Two bosons on a ring with a lattice of two wells

Two bosons (ħ = m = 1) move in the continuum on a ring of circumference 8, with −4 ≤ x ≤ 4, in the potential v(x) = −2 cos(πx/2). They have the Rydberg-dressed repulsion w(r) = 0.5/[1 + (r/2)⁶] along the chord r = (8/π)|sin(πΔx/8)|. E is the lowest level without flux. What does a flux Φ of half a quantum do?

Bounds, including those on w and one-particle levels, are rounded outwards (lower ones down, upper ones up). Tabulated gaps come from the printed numbers.

The lowest one-particle levels are:
Φ | orbital | free wavenumber | energy to first order in v | certified at least
0 | 1 | 0 | 0 + 0 | −0.980
0 | 2, 3 | ±(1/4)π | 0.308 + 0 ± 1.000 | −0.968, 0.770
½ | 1, 2 | ±(1/8)π | 0.077 + 0 ± 0 | −0.974, −0.974
Dropping w gives E ≥ −2 × 0.980 = −1.960, and w ≥ w(8/π) ≥ 0.095 raises that to −1.865.

A preliminary trial state gives E ≤ −1.82. Bazley's inequality w ≥ P[P(w + c)⁻¹P]⁻¹P − c holds for any projection P and shift c > 0. If P keeps the orbital products with energy under the cutoff −1.82 + c, all others stay at or above −1.82, and a finite matrix gives the bound. For the orbitals (1,1) alone, ⟨w⟩ ≈ 0.306 would become 1/0.4366 − 2 ≈ 0.290 at c = 2. The cutoff 0.18 keeps seven states and gives −1.829. The final trial state's main configurations in the first eight orbitals have these uncertified weights.
orbitals | energy | in that matrix's lowest state | in the final trial state
(1,1) | −2 × 0.980 = −1.960 | 0.5321 | 0.5321
(2,2) | −2 × 0.968 = −1.936 | 0.4679 | 0.4678
all others | – | under 0.0005 | 0.0001

Rayleigh–Ritz gives upper bounds, and gaps are relative to w's effect, 0.132.
c | cutoff | states | lower | upper | gap | time
2 | 0.18 | 7 | −1.82846 | −1.82769 | 0.58% | 30 ms
5 | 3.18 | 18 | −1.8281807 | −1.8281734 | 0.0055% | 40 ms
10 | 8.18 | 46 | −1.8281789 | −1.8281777 | 0.00091% | 40 ms
At the fixed cutoff 3.18, c = 0.25 gives −1.8282342, c = 2.5 gives −1.8281866, c = 5 gives −1.8281807 and c = 5.5 gives only the omitted states' 3.18 − 5.5 = −2.32. Altogether −1.8281789 ≤ E ≤ −1.8281777. Even without w, the enclosures of the orbital energies would leave a gap of 3.8×10⁻⁷.

The same method encloses the other state.
state | bound without w | main orbitals and weight | lower | upper | minus E
lowest level at Φ = ½ | −1.948 | degenerate | −1.8278700 | −1.8278694 | [0.0003077, 0.0003095]
The flux raises the ground state by between 0.0003077 and 0.0003095.

Other repulsions give:
w | ground state at Φ = 0 | at Φ = ½ | shift
0.05/[1 + (r/2)⁶] | [−1.93856, −1.93855] | [−1.93502, −1.93501] | [0.00353, 0.00355]
0.125/[1 + (r/2)⁶] | [−1.91856, −1.91855] | [−1.91710, −1.91709] | [0.00145, 0.00147]
0.25/[1 + (r/2)⁶] | [−1.88799, −1.88798] | [−1.88730, −1.88729] | [0.00068, 0.00070]
0.75/[1 + (r/2)⁶] | [−1.76887, −1.76886] | [−1.76868, −1.76867] | [0.00018, 0.00020]